The best shape of cluster for the Kondo lattice model on the diamond chain at n = 1

Spin-½ electrons move on an infinite one-dimensional lattice with sites A, B and C in each cell. Each site i also has a localized spin ½, labelled i′. Each cell's bonds, with the far end's cell offset in brackets, are A–B, A–C, B–A(1), C–A(1). Coordination numbers are 4 for A, and 2 for B and C.

  H = −Σ_bonds t T_ij + Σ_sites J_K S_i·S_i′,

with T_ij = Σ_σ (c†_iσ c_jσ + h.c.) and S_i the spin at i. Here t = 1 and J_K = 4. There is n = 1 electron per site, and e is the ground-state energy per site.

Which of these clusters of five sites gives the highest lower bound on e? Sites are named by position, so B1 is site B of cell 1.
  (a) B0 A1 B1 A2 B2
  (b) A0 B0 A1 B1 C1
  (c) B0 C0 A1 B1 C1
  (d) A0 B0 C0 A1 B1

Bounds are rounded outwards (lower ones down, upper ones up). Gaps come from the printed numbers.

Averaging a ground state over the lattice's symmetries keeps its energy and gives equivalent terms equal means. The equivalent sites are B ~ C. So if a cluster operator h has the same total coefficient, for each type of term, as one cell of H, then 3e = ⟨h⟩, which is at least the lowest level λ of h over all sectors of particle number and Sᶻ. Particle–hole symmetry makes a chemical potential unnecessary. A cluster's means refer to the lowest state of h, or to a mixture if there are several. A cell has four bonds, so with the sites numbered as listed, equal weights are:
cluster | bonds | shape | weight of a bond | of a site (A, B)
(a) | 12 23 34 45 | path | 1 | 1/2, 2/3
(b) | 12 23 34 35 | tree | 1 | 1/2, 2/3
(c) | 13 23 34 35 | star | 1 | 1, 1/2
(d) | 12 13 24 34 45 | 4-ring, one dangling site | 4/5 | 1/2, 2/3

Upper bounds come from trial states. Uncorrelated sites, filled at random so as to minimize just the on-site terms, have energy −3. A Fermi sea among frozen local spins (hardly any net spin) gives e ≤ −1.7513. Matrix-product states of bond dimension 16, 40 and 100 give e ≤ −3.2203, −3.2239 and −3.2241. A gap is the distance from a lower bound to −3.2241, relative to the energy −3 + 3.2241 = 0.2241 gained over the uncorrelated sites.

N lists the particle numbers in one optimal mixture, with uncertified probabilities.
cluster | equal weights | optimized weights | gap | N | seconds
(a) | −3.4037 | −3.3117 | 39% | 5 | 1
(b) | −3.3998 | −3.2669 | 19% | 5 | 2
(c) | −3.3080 | −3.3080 | 37% | 5 | 0.4
(d) | −3.3114 | −3.2618 | 17% | 5 | 1

Cluster (d) is best after optimization, while with equal weights (c) is best. Here a cluster with more bonds always gives the better optimized bound. Reweighting helps (b) most, by 0.1329.

The weights of (a) round to
  h = −0.67(T_12 + T_45)/2 − 3.33(T_23 + T_34)/2 + 4(S_2·S_2′ + S_4·S_4′)/2 + 8 S_3·S_3′.
With 0, 1, 2, … electrons the lowest levels are about 0.00, −6.83, −8.42, −9.919, −9.927, −9.935, −9.927, −9.919, −8.42, −6.83, 0.00. The proved minimum gives e ≥ −9.9350/3 ≥ −3.3117.

The weights of (b) round to
  h = −1.13 T_12 − 1.73 T_23 − 1.14(T_34 + T_35)/2 + 4 S_3·S_3′ + 7.91 S_2·S_2′ + 0.09(S_4·S_4′ + S_5·S_5′)/2.
The levels are about 0.00, −6.64, −9.69, −9.751, −9.784, −9.800, −9.784, −9.751, −9.69, −6.64, 0.00. The proved minimum gives e ≥ −9.8005/3 ≥ −3.2669.

For (d), h is the sum over rows of the coefficient times the average of the operators.
operators | equal share | mean at equal shares (uncertified) | optimized coefficient, rounded
T_ij, total −4:
  T_12, T_13 | 2/5 | 0.47 | −1.17
  T_24, T_34 | 2/5 | 0.46 | −2.28
  T_45 | 1/5 | 0.49 | −0.55
S_i·S_i′ on A, total 4:
  S_1·S_1′ | 1/2 | −0.67 | 0.04
  S_4·S_4′ | 1/2 | −0.63 | 3.96
S_i·S_i′ on B and C, total 8:
  S_2·S_2′, S_3·S_3′ | 2/3 | −0.67 | 8
  S_5·S_5′ | 1/3 | −0.71 | 0
The levels are about 0.00, −4.19, −7.32, −9.73, −9.777, −9.785, −9.777, −9.73, −7.32, −4.19, 0.00. The proved minimum gives e ≥ −9.7852/3 ≥ −3.2618. Equal weights let ⟨S_2·S_2′⟩ exceed ⟨S_5·S_5′⟩ by 0.04, and the optimum brings both to about −0.69.

The gap 0.0377 of (d) splits among the terms of H by the difference of their uncertified means:
term | coefficient per site | mean in the bound | in the best trial state | part of the gap
T_ij | −4/3 | 0.4015 | 0.3367 | 0.086
S_i·S_i′ on A | 4/3 | −0.6632 | −0.6665 | −0.004
S_i·S_i′ on B and C | 8/3 | −0.6908 | −0.7074 | −0.044

Two shapes can share H, each adding its own λ. Pairing (d) with (b) gains nothing at this precision. No other pair was tried.

Result: −3.2618 ≤ e ≤ −3.2241, a gap of 17%. The lower bound comes from cluster (d), as worked above.

With J_K tripled, the optimized bounds become (a) −9.0995, (b) −9.0852, (c) −9.0994 and (d) −9.0851, so the lead is unchanged.